Size consistency of a 2-RDM bound: 3 electrons in 3 orbitals of NC···H···H with H1 1.10 Å from C and 1.48 Å from H4, far from 4 electrons in 4 orbitals of [1.1.1]propellane with its C2–C5 bond stretched to 2.30 Å

A. The reacting complex NC···H···H, with H1 1.10 Å from C and 1.48 Å from H4, in a straight line. We keep 3 electrons in 3 localized ROHF/cc-pVDZ orbitals of the doublet, and freeze the other 12. Filled in the mean field: 1 = σ(H1–C). Half filled: 2 = s(H4). Empty: 3 = σ*(H1–C).

B. [1.1.1]propellane (C₅H₆, SMILES C1C23CC12C3, with its heavy atoms numbered from the left), with its C2–C5 bond stretched from 1.51 to 2.30 Å. Bond lengths in Å: C4–C5 1.37; C2–C4 1.67. We keep 4 electrons in 4 delocalized RHF/6-31G orbitals, named by their main parts, and freeze the other 32. Filled in the mean field: 4 = σ(C2–C4–C5) + sp(C2), 5 = σ(C2–C4–C5) − sp(C2). Empty: 6 = π*(C4–C5) + p(C2), 7 = π*(C4–C5) − p(C2).

H = Σ h_pq E_pq + ½ Σ (pq|rs)(E_pq E_rs − δ_qr E_ps), where E_pq = a_p†a_q + b_p†b_q, and a and b annihilate up and down electrons. Our bounds are for this finite model, defined by these rounded integrals, with h_pq = h_qp, (pq|rs) = (qp|rs) = (rs|pq) and all others zero. All energies are in millihartree.
h11 = −1781, h22 = −1116, h33 = −821, h44 = −1644, h55 = −1553, h66 = −1195, h77 = −1163, h12 = 5, h13 = −44, h23 = −100, h45 = 89, h46 = −150, h47 = 105, h56 = 8, h57 = 32, h67 = 171
(11|11) = 694, (11|22) = 294, (11|33) = 655, (22|22) = 625, (22|33) = 344, (33|33) = 681, (44|44) = 431, (44|55) = 378, (44|66) = 402, (44|77) = 402, (55|55) = 486, (55|66) = 346, (55|77) = 424, (66|66) = 427, (66|77) = 383, (77|77) = 484
(12|12) = 18, (13|13) = 152, (23|23) = 35, (45|45) = 93, (46|46) = 95, (47|47) = 58, (56|56) = 36, (57|57) = 84, (67|67) = 88
(11|12) = −50, (11|13) = −9, (11|23) = 66, (22|12) = 45, (22|13) = 45, (22|23) = −74, (33|12) = −30, (33|13) = 34, (33|23) = 57, (44|45) = −2, (44|46) = 24, (44|47) = −30, (44|56) = −29, (44|57) = 27, (44|67) = −16, (55|45) = −87, (55|46) = 67, (55|47) = −8, (55|56) = 8, (55|57) = −53, (55|67) = −73, (66|45) = 16, (66|46) = −18, (66|47) = −34, (66|56) = −28, (66|57) = 11, (66|67) = −2, (77|45) = −7, (77|46) = 78, (77|47) = 5, (77|56) = 24, (77|57) = 17, (77|67) = −40
(12|13) = 32, (12|23) = −15, (13|23) = −12, (45|46) = −41, (45|47) = 32, (45|56) = 9, (45|57) = 58, (45|67) = 68, (46|47) = −1, (46|56) = 20, (46|57) = 10, (46|67) = −53, (47|56) = 29, (47|57) = 21, (47|67) = 42, (56|57) = −6, (56|67) = −3, (57|67) = 51

A and B are so far apart that they don't interact, but we treat them as one system, so N = 7. Does the error of a lower bound add over the two, and how cheaply can we bound the energy E of the lowest doublet to within 0.15, using no density matrix that covers a whole molecule? The variational 2-RDM (two-electron reduced density matrix) lower bound, or bootstrap, is a semidefinite program. Its unknowns are the one- and two-body moments (expectation values), and it minimizes ⟨H⟩ under conditions that the true state meets. The moments that it finds, the minimizer, need not be those of any state. They can be taken real, and averaged over spin rotations, the changes of orbitals' signs that leave H unchanged and a common phase of A's orbitals. For an open shell, averaging over rotations makes the program smaller but the bound weaker. We start with the sum rules ⟨N⟩ = 7, ⟨E_pq N⟩ = 7⟨E_pq⟩ and ⟨S²⟩ = ¾, and with ⟨O†O⟩ ≥ 0 for every O that removes two electrons (the P condition), adds two (Q) or moves one (G). At each step we try further conditions, going on to larger ones, up to a limit, if none gains much. We shortlist them by their results, and from that list keep the cheapest that meets the target, or else the cheapest that gains at least nine tenths as much as the best.

For orbital 1, say, n1 = E11, m1 = 2 − n1, q1 = n1 − 1, S1 is its spin, and z1, s1 and d1 project on zero, single and double occupation. A configuration lists the number of electrons in each orbital. The upper bound comes from a trial state, here the lowest doublet eigenvector, at −7606.380. Its main configurations, with their weights rounded down, are 2102200 95.8%, 2100220 1.2%, 2102002 0.97%, 2101111 0.63%, 0122200 0.58%, 2102020 0.11%. Numbers are computed in floating point unless they are called proved. Proved bounds are rounded outwards. Unproved energies and gains can be off by 1 in their last digit, as we round them so that they add up. Working uses the printed numbers, an expectation value given without working uses the unrounded moments, and a 0 may be a small number rounded.

The best way to share the electrons is A with 3 electrons and spin ½, at −3427.135, and B with 4 electrons and spin 0, at −4179.245. On each alone, P, Q and G leave gaps of 0.117 and 2.277, which add up to 2.394. H has no terms that link A and B, so equally good minimizers can differ in the moments that do, and a difference or violation there may cost no energy.

Step 1. P, Q and G give −7609.845, which leaves a gap of 3.465. We show a few of the moments, rounded, in units of 10⁻⁴. We mostly pick ones that differ a lot from the trial state's, or that a test below depends on.
moment | meaning | trial state | minimizer
d3 | σ*(H1–C) of A doubly occupied | 61 | 71
S1·S2 | spin correlation of σ(H1–C) of A and s(H4) of A | −2 | −56
S2·S3 | spin correlation of s(H4) of A and σ*(H1–C) of A | −4 | −57
S2·S5 | spin correlation of s(H4) of A and orbital 5 | 0 | 53
S2·S7 | spin correlation of s(H4) of A and orbital 7 | 0 | 65
E64² | a pair from orbital 4 to orbital 6 | −2250 | −2530
E75² | a pair from orbital 5 to orbital 7 | −1985 | −2270
Against the trial state, the minimizer changes the terms of H that move no electrons by +8.53. Among the others, it saves most on moving a pair from orbital 4 to orbital 6 (−2.66), then a pair from orbital 5 to orbital 7 (−2.39), then an electron from s(H4) of A to σ*(H1–C) of A (−1.23).

From the trial state to the minimizer, A's mean number of electrons goes 3.0000 → 3.0030, its variance 0.0000 → 0.0015 and its squared spin 0.7500 → 0.7244. A's energy changes by −1.039, and B's by −2.426.

To find the numbered tests, we scan thousands of simple inequalities at the minimizer, and pick a few that it breaks, favouring short ones with a large estimated gain.

(1) The spin of s(H4) of A can couple to σ*(H1–C) of A only while that holds one electron, and S2·S3 is −¾ in a singlet and ¼ in a triplet. So S2·S3 ≥ −¾ s3.
⟨¾ s3 + S2·S3⟩ = ¾(2) + (−57) = −55.5, which is impossible. The trial state gives 5.

(2) While σ*(H1–C) of A holds one electron, the other orbitals have spin 0 or 1, to make ½ in all. Then S3·S = ½(S² + S3² − (S − S3)²) is ¾ or −¼. So S3·S ≥ −¼ s3.
⟨S3·S⟩ = ⟨¾ s3 + S1·S3 + S2·S3 + S3·S4 + S3·S5 + S3·S6 + S3·S7⟩ = ¾(2) + 1 + (−57) + 0 + 1 + (−1) + 0 = −54.5
⟨¼ s3 + S3·S⟩ = ¼(2) + (−54.5) = −54, which is impossible. The trial state gives 8.9.

Erdahl's T1 condition is ⟨O†O + OO†⟩ ≥ 0 for any sum O of products of three annihilators. The three-body terms cancel. T2 is like T1, but for products of a creator followed by two annihilators. T2′ extends T2 by letting each of its two squares add its own single annihilators, on any of the same orbitals, to O. Braces limit O to some orbitals. Three sets in braces give the orbitals for each of O's three factors. Doublet or quartet limits O to that spin.
A condition's cost is its number of Lagrange multipliers: one for an equation or inequality, and r(r + 1)/2 for each spin block with r rows, which makes 3724 for P, Q and G. Its least eigenvalue is that of its matrix at the current minimizer, in the moments' units, with a row for each distinct product of operators. Its gain is the rise in the bound when we add it and solve again.
We usually include T1 or T2 on one whole molecule, drawn at random. To search for good orbitals for another condition, we estimate the gains of many choices, solve with up to three of the most promising, and list the best. Other candidates may just take the orbitals of a numbered test. In all we solve with 14 conditions, and list 8.
condition | cost | least eigenvalue | gain
(2) alone | 1 | – | 0.214
(2) for every choice of orbitals | 7 | – | 0.242
doublet T2 on {6,7}†{5}{6,7} | 36 | −22 | 0.098
(1) for every choice of orbitals | 42 | – | 0.357
T1 on {6,7}{4,5,7}{4,5,7} | 130 | −57 | 2.379
T2 on {4,5}†{4,5}{6,7} | 172 | −48 | 0.799
T2′ on {4,5,7}†{6}{4,5} | 231 | −29 | 0.457
T2 on {1,2,3} | 423 | −40 | 0.763
We keep T1 on {6,7}{4,5,7}{4,5,7}, and the gap falls to 1.086.

Step 2.
moment | meaning | trial state | minimizer
d3 | σ*(H1–C) of A doubly occupied | 61 | 70
S1·S2 | spin correlation of σ(H1–C) of A and s(H4) of A | −2 | −44
S2·S3 | spin correlation of s(H4) of A and σ*(H1–C) of A | −4 | −55
E32 | an electron from s(H4) of A to σ*(H1–C) of A | 15 | 46
E74² | a pair from orbital 4 to orbital 7 | −637 | −785

A's mean number of electrons goes 3.0000 → 3.0022, its variance 0.0000 → 0.0007 and its squared spin 0.7500 → 0.7280. A's energy changes by −0.912, and B's by −0.174.

(3) An odd number of electrons in molecule A leaves a net spin. With Y = m1 − q2 − n3 and T = S1 + S2 + S3, Y + 2Tz is odd, so its square is at least 1, and averaging over rotations gives 3Y² + 4T² ≥ 3.
⟨Y²⟩ = ⟨1 + m1 + n3 + 2 z1 − s2 + 2 d3 − 2 m1q2 − 2 m1n3 + 2 q2n3⟩ = 10000 + 148 + 142 + 2(73) − 9965 + 2(70) − 2(−13) − 2(280) + 2(−34) = 9
⟨T²⟩ = ⟨¾ s1 + ¾ s2 + ¾ s3 + 2 S1·S2 + 2 S1·S3 + 2 S2·S3⟩ = ¾(2) + ¾(9965) + ¾(2) + 2(−44) + 2(0) + 2(−55) ≈ 7279
⟨3Y² + 4T² − 3⟩ = 3(9) + 4(7279) − 30000 = −857, which is impossible. The trial state gives 0.

(4) The spin of σ*(H1–C) of A can't pair fully with orbitals 2, 4 and 7 at once. They have spin j ≤ 3/2, and its product with a spin ½ is at least −(j + 1)/2. So S3·(S2 + S4 + S7) ≥ −(5/4) s3.
⟨(5/4) s3 + S2·S3 + S3·S4 + S3·S7⟩ = (5/4)(2) + (−55) + 0 + (−1) = −53.5, which is impossible. The trial state gives 10.7. Mixing in 53.5/64.2 ≈ 83% of the trial state would repair it, so alone it can close at most that much of the gap.

We can ask that a few orbitals have a positive reduced density matrix, with only the electron numbers and spins that the other orbitals can complete. Its higher moments are new unknowns, shared with any other condition on those orbitals. A density matrix has a row for each allowed state. Higher moments are chosen to make the least eigenvalue as large as possible, even where kept conditions share them.
We solve with 18 conditions, and list 10.
condition | cost | least eigenvalue | gain
(3) alone | 1 | – | 0.214
(4) alone | 1 | – | 0.212
T1 on {2}{1,2}{1,3} | 16 | −36 | 0.523
(3) for every choice of orbitals | 35 | – | 0.214
T2′ on {2,3} | 81 | −36 | 0.293
density matrix of {2,3,6} | 105 | −2.3 | 0.407
T2 on {1,2,3}†{3}{1,2,3} | 141 | −38 | 0.429
T2 on {4,5}†{4,5}{6,7} | 172 | −5.9 | 0.058
T2′ on {1,2,3}†{3}{1,2} | 192 | −38 | 0.462
T1 on {4,5,6,7} | 220 | −14 | 0.445
We keep T1 on {2}{1,2}{1,3}, and the gap falls to 0.563.

Step 3.
moment | meaning | trial state | minimizer
m1m5 | holes in σ(H1–C) of A times holes in orbital 5 | 4 | 123
m1n6 | holes in σ(H1–C) of A times electrons in orbital 6 | 5 | 136
m4n6 | holes in orbital 4 times electrons in orbital 6 | 596 | 616
m5n6 | holes in orbital 5 times electrons in orbital 6 | 143 | 191
E74² | a pair from orbital 4 to orbital 7 | −637 | −775

A's mean number of electrons goes 3.0000 → 3.0002, its variance 0.0000 → 0.0001 and its squared spin 0.7500 → 0.7499. A's energy changes by −0.100, and B's by −0.463.

(5) An odd number of electrons in orbitals 4, 5 and 7 leaves a net spin. With Y = m4 + m5 − 2 n6 − n7 + 1 and T = S4 + S5 + S7, Y + 2Tz is odd, so 3Y² + 4T² ≥ 3.
⟨Y²⟩ = ⟨1 + 3 m4 + 3 m5 − n7 + 2 z4 + 2 z5 + 8 d6 + 2 d7 + 2 m4m5 − 4 m4n6 − 2 m4n7 − 4 m5n6 − 2 m5n7 + 4 n6n7⟩ = 10000 + 3(370) + 3(344) − 316 + 2(150) + 2(123) + 8(150) + 2(127) + 2(107) − 4(616) − 2(149) − 4(191) − 2(507) + 4(94) = 9876
⟨T²⟩ = ⟨¾ s4 + ¾ s5 + ¾ s7 + 2 S4·S5 + 2 S4·S7 + 2 S5·S7⟩ = ¾(69) + ¾(98) + ¾(62) + 2(−36) + 2(−38) + 2(13) ≈ 50
⟨3Y² + 4T² − 3⟩ = 3(9876) + 4(50) − 30000 = −172, which is impossible. The trial state gives 0.

We solve with 12 conditions, and list 7.
condition | cost | least eigenvalue | gain
(5) alone | 1 | – | 0.098
T2′ on {1,2} | 81 | −1.1 | 0.003
density matrix of {4,6,7} | 105 | −0.42 | 0.154
T1 on {4,5,7}{5,6,7}{5,6,7} | 163 | −11 | 0.349
T2′ on {1,2,3}†{3}{1,2} | 192 | −2.7 | 0.043
T2′ on {4,7}†{4,5}{4,7} | 231 | −4.5 | 0.057
T2 on {4,5,6,7} | 2380 | −18 | 0.463
The last addition has cut the gain of T2′ on {1,2,3}†{3}{1,2} from 0.462 to 0.043. We keep T2 on {4,5,6,7}, and the gap falls to 0.100.

In place of our additions, the density matrices of {1,2,3} and {4,5,6,7} would treat each molecule exactly, cost 1048 and leave 0.000. Since H conserves A's number of electrons, we could also fix it with further sum rules, and take the least of the bounds for all possible numbers. For those nearest the trial state's, P, Q and G alone then give −6915.919 for 2, −7609.070 for 3 and −7171.541 for 4.

Our three additions cost 2526, and meet the target. Leaving out each addition in turn would lose 0.026, 0.362 and 0.463. So T1 on {6,7}{4,5,7}{4,5,7}, the costliest that the target can spare, could now be dropped, which would save 130 and leave a gap of 0.126. For comparison, P, Q and G would leave 0.096 with all of T1 at a cost of 6958, or 0.003 with all of T2′ at a cost of 74781.

For the member of the multiplet with Sz = S, which S₊ annihilates, instead of the average over rotations, P, Q and G alone would cost 10675 and leave an energy gap of 2.682.

For the conditions that we kept, the Lagrange multipliers write H as a constant plus terms with nonnegative expectation values (a sum-of-squares certificate, too long to print). Rounding them and the trial state, checking in exact arithmetic and rounding the result outwards proves −7606.481 ≤ E ≤ −7606.380.
Evaluating the certificate in the trial state shows where the remaining gap is, rounded so as to add up: 0.006 in P, 0.014 in Q, 0.041 in G, 0.001 in T1 on {6,7}{4,5,7}{4,5,7}, 0.035 in T1 on {2}{1,2}{1,3} and 0.003 in T2 on {4,5,6,7}.